Moment hierarchy for the spin-1/2 Heisenberg model on a 1/6-depleted square lattice, J = (1, −0.6, −1, −0.4)

Spins 1/2 sit on an infinite square lattice with 1/6 of its sites removed. Its 2D cell has ten sites (A1, A2, B1, B2, C1 to C4, D1, D2), and C4(1,0) is C4 shifted by (1,0) cells. Each cell's 16 bonds form four symmetry classes:
class 1, J₁ = 1: A1–C3, A1–C4(1,0), A2–C1, A2–C2(−1,0) (making three-site paths)
class 2, J₂ = −0.6: B1–D1, B1–D2(1,−1), B2–D1(0,1), B2–D2 (making chains)
class 3, J₃ = −1: B1–C1, B1–C2, B2–C3, B2–C4 (making three-site paths)
class 4, J₄ = −0.4: A1–C1, A1–C2, A2–C3, A2–C4 (making three-site paths)
H = Σ J Sᵢ·Sⱼ counts each bond once, with ħ = 1. Bound the ground-state energy per site, e.

Bounds and proved ranges are rounded outwards (lower ends down, upper ends up), and a tiny safety margin can shift even round values. Gaps and percentages come from the printed numbers.

Let c₁, c₂, c₃, c₄ be the means of ⟨S·S⟩ over each class. Then e = 0.4 c₁ − 0.24 c₂ − 0.4 c₃ − 0.16 c₄. Adding angular momenta shows −c₂ ≥ −1/4 on a bond, −c₃ ≥ −1/4 on a bond, −c₄ ≥ −1/4 on a bond and 2c₁ ≥ −1 on a two-arm star (A1, C3, C4(1,0)). Multiplying by 0.24, 0.4, 0.16 and 0.2 and summing gives e ≥ −0.4000.

Any state bounds e from above. These repeat a unit along the given cell vectors, perhaps with commuting or disjoint gates on top, so that interval arithmetic can evaluate them on the infinite lattice.
optimized unit | repeated by | e ≤
20 unentangled spins | (1,0) (0,2) | −0.3 + 10⁻⁶
20 spins with 32 commuting gates exp(−iθSᶻSᶻ), one a bond, in local axes | (1,0) (0,2) | −0.3527
two 10-site clusters | (1,0) (0,2) | −0.3560
two 10-site clusters joined by five 4-site gates | (1,0) (0,2) | −0.3576

The matrix ⟨P†Q⟩ over any list of operators is positive semidefinite in every state. A ground state averaged over symmetries keeps its energy, so entries can be equated under translations and 4 point operations, and many vanish or coincide by spin symmetries and time reversal. Optimizing over the remaining entries, or moments, is a semidefinite program, whose dual certificate is verified in interval arithmetic. Lists are centred on A1, B1, C1 and D1, with 1 included, and reach is the sum of an operator's sites' distances from the centre, in bonds. For example, with A1, C3, C1 as sites 0 to 2, the matrix's real part, summed over components, includes
P \ Q | S₀ | S₁ | S₂ | iS₀×S₁ | iS₀×S₂
S₀ | 3/4 | c₁ | c₄ | −c₁ | −c₄
S₁ | c₁ | 3/4 | ⟨S₁·S₂⟩ | c₁ | 0
S₂ | c₄ | ⟨S₁·S₂⟩ | 3/4 | 0 | c₄
iS₀×S₁ | −c₁ | c₁ | 0 | 3/8 − (1/2)c₁ | (1/2)⟨S₁·S₂⟩
iS₀×S₂ | −c₄ | 0 | c₄ | (1/2)⟨S₁·S₂⟩ | 3/8 − (1/2)c₄

rung | operators added (how many at each centre) | moments | e ≥ | relative gap to −0.3576 | uncertified c₁, c₂, c₃, c₄ | seconds
1 | Sᵢ to reach 1 (5+5+4+3) | 15 | −0.9001 | 152% | −0.75, 0.75, 0.75, 0.75 | <0.1
2 | Sᵢ to reach 3 (20+22+18+17) | 98 | −0.9001 | 152% | −0.75, 0.75, 0.75, 0.75 | <0.1
3 | Sᵢ·Sⱼ on bonds to reach 3 (12+10+12+8) | 151 | −0.4255 | 19% | −0.57, 0.25, 0.25, 0.23 | <0.1
4 | Sᵢ×Sⱼ on bonds to reach 5 (24+24+22+18) | 449 | −0.3739 | 4.6% | −0.48, 0.25, 0.23, 0.19 | 0.2
5 | rank-2 SᵢSⱼ on bonds to reach 3 (12+10+12+8) | 449 | −0.3739 | 4.6% | −0.48, 0.25, 0.23, 0.19 | 0.2
6 | products of spins two steps apart to reach 2 (33+33+30+21) | 1000 | −0.3669 | 2.6% | −0.47, 0.25, 0.22, 0.20 | 0.5
7 | three-spin products to reach 3 (56+48+48+28) | 1346 | −0.3648 | 2.0% | −0.46, 0.25, 0.22, 0.19 | 1
8 | Sᵢ to reach 5 (49+51+46+45); Sᵢ×Sⱼ on bonds to reach 7 (36+44+40+40); products of spins two steps apart to reach 4 (93+81+84+63) | 4347 | −0.3635 | 1.6% | −0.46, 0.25, 0.22, 0.18 | 26
Rank 2 is the symmetric traceless part of the tensor product, and pairs two steps apart get all three products. Three-spin products live on connected triples, as Sᵢ(Sⱼ·Sₖ) and Sᵢ·(Sⱼ×Sₖ). The levels of a two-arm star require 2c₁ ≥ −1, but rungs 1, 2 and 3 have −1.50, −1.50 and −1.14. Rung 4 has −0.96.

Starting from rung 7's −0.3648, each group of operators is either dropped or extended by one shell, and the extensions' gains were used to choose rung 8:
operators | e ≥ if dropped | next reach (how many) | moments | e ≥ if extended
Sᵢ | −0.3666 | 4 (29+33+33+33) | 1853 | −0.3644
Sᵢ·Sⱼ on bonds | −0.3648 | 5 (24+24+22+18) | 1566 | −0.3647
Sᵢ×Sⱼ on bonds | −0.3669 | 7 (36+44+40+40) | 1988 | −0.3642
rank-2 SᵢSⱼ on bonds | −0.3648 | 5 (24+24+22+18) | 1566 | −0.3648
products of spins two steps apart | −0.3653 | 4 (93+81+84+63) | 2510 | −0.3642
three-spin products | −0.3669 | 4 (68+52+56+28) | 1579 | −0.3647
Adding Sᵢ·Sⱼ on bonds gained 0.4746 at first, but none of that is lost by dropping them now.

Rung 8 raises the −0.4000 worked out above to −0.3635, with a separate certificate that isn't printed. So −0.3635 ≤ e ≤ −0.3576, which is 0.0576 to 0.0635 below the unentangled state's −0.3. Quantum Monte Carlo on 960 sites at temperature 1/40 gives an uncertified −0.3605 ± 0.0001, 51% of the way from the lower bound to the upper. Minimizing and maximizing a mean under rung 7 and e ≤ −0.3576 bounds it too.
symmetry-averaged mean | rung 8, uncertified | best trial state | proved range
c₁ | −0.464 | −0.462 | −0.493 to −0.414
c₂ | 0.247 | 0.248 | ≥ 0.212
c₃ | 0.223 | 0.223 | not run
c₄ | 0.185 | 0.152 | 0.123 to 0.230
S·S on A1–A2 (2 steps) | −0.159 | not run | −0.270 to −0.050
S·S on A1–B1 (2 steps) | 0.195 | not run | 0.095 to 0.242
S·S on A1–C4 (3 steps) | −0.159 | not run | −0.288 to −0.012
S·S on A1–D1 (3 steps) | 0.180 | not run | not run
S·S on A1–A1(1,0) (4 steps) | 0.127 | not run | not run

At other values of J₄, rung 7 and a state with commuting gates, its repeating unit and angles chosen afresh for each row, give these bounds, beside the rung's uncertified means:
J₄ | e ≥ | e ≤ | relative gap | c₁ | c₂ | c₃ | c₄ | S·S on A1–A2
−1 | −0.4141 | −0.3974 | 4.2% | −0.44 | 0.25 | 0.23 | 0.22 | −0.22
−0.8 | −0.3969 | −0.3816 | 4.0% | −0.45 | 0.25 | 0.23 | 0.21 | −0.20
−0.6 | −0.3804 | −0.3667 | 3.7% | −0.45 | 0.25 | 0.23 | 0.20 | −0.19
−0.2 | −0.3504 | −0.3400 | 3.1% | −0.47 | 0.25 | 0.22 | 0.17 | −0.13
0 | −0.3379 | −0.3286 | 2.8% | −0.48 | 0.25 | 0.21 | 0.00 | 0.00
0.4 | −0.3659 | −0.3570 | 2.5% | −0.45 | 0.25 | 0.22 | −0.24 | 0.17